Bounds on the magnetization curve of the spin-1 Heisenberg antiferromagnet on the hyperoctagon lattice

Spins 1 sit on the infinite hyperoctagon lattice (the cubic three-coordinated net (10,3)-a). Its 3D cell has four sites (A1 to A4), and A3(0,1,0) is A3 shifted by (0,1,0) cells. Each cell's six bonds are equivalent, with J = 1: A1–A2, A1–A3(0,1,0), A1–A4(0,0,−1), A2–A3, A2–A4, A3–A4(1,0,0).
H = Σ J Sᵢ·Sⱼ − h Σ Sᶻᵢ counts each bond once, with ħ = 1. Bound the ground-state energy per site e at every h ≥ 0, and the field h* at which all spins become polarized.

Decimal bounds and ranges are rounded outwards (lower ends down, upper ends up). Gaps come from the rounded bounds.

Let c be the mean of ⟨S·S⟩ over the bonds, and m that of ⟨Sᶻ⟩. Then e = (3/2)c − hm. A piece with total spin T has Tᶻ ≤ T, so any rising line under its levels, plotted against T, is an operator inequality in Tᶻ. Averaged over the piece's symmetry copies, it holds for these means in any state. S₁, S₂, … are a piece's spins as listed, and a sum of spins shares its letter with its quantum number.

The bond A1–A2 has levels −2, −1, 1 at T = 0, 1, 2, so c ≥ max[−2, 2m − 2, 4m − 3].
(a) On the three-arm star {A1, A2, A3(0,1,0), A4(0,0,−1)}, K = S₂+S₃+S₄ and T = S₁+K give S₁·K = (1/2)T(T+1) − (1/2)K(K+1) − 1. Its lowest level for each T is −2, −3, −4, −1, 3 at T = 0, 1, 2, 3, 4, and Tᶻ averages to 4m. So
  3c ≥ max[−4, 12m − 10, 16m − 13].

Minimizing e under these, with c ≤ 1 and |m| ≤ 1, gives a broken line:
h | optimal c | optimal m | e ≥
0 to 3 | −4/3 | 1/3 | −2 − (1/3)h
3 to 6 | −1 | 1/2 | −3/2 − (1/2)h
above 6 | 1 | 1 | 3/2 − h
As e is concave in h, and its slope is at least −1, only the corners need proof, each by a positive combination of the inequalities:
  h = 0: e = (3/2)c ≥ −2
  h = 3: e = (3/2)(c − 2m) ≥ −3
  h = 6: e = (3/2)(c − 4m) ≥ −9/2

Trial states give upper bounds. In the cone state the spins have azimuth 0° at A1, 180° at A2, 0° at A3, 0° at A4, advancing by 180°, 180° and 180° per cell along the axes, and one polar angle θ. So e ≤ −(3/2) sin²θ + (3/2) cos²θ − h cos θ, which is least at cos θ = (1/6)h, up to 1.
State 1 has all spins up: c = 1 and m = 1, so e ≤ 3/2 − h.

The pieces are added one at a time below. Gaps are relative to 1.500, the size of the trial energy at h = 0. The last column is what the inequalities allow once e is at most the trial energy, before that is rounded.
h | e ≥ from bonds | with (a) | e ≤ | gap | m over its saturated value
0 | −3.000 | −2.000 | −1.500 (cone) | 33% | ≤ 0.50
1 | −3.000 | −2.334 | −1.583 (cone) | 50% | ≤ 0.59
2 | −3.000 | −2.667 | −1.833 (cone) | 56% | ≤ 0.67
3 | −3.000 | −3.000 | −2.250 (cone) | 50% | 0.08 to 0.75
4 | −3.500 | −3.500 | −2.833 (cone) | 44% | 0.20 to 0.84
5 | −4.000 | −4.000 | −3.583 (cone) | 28% | 0.31 to 0.92

Above h = 6 the lower bound equals the polarized state's energy, so h* ≤ 6. The cone is lower than that state up to h = 6. So h* = 6 exactly.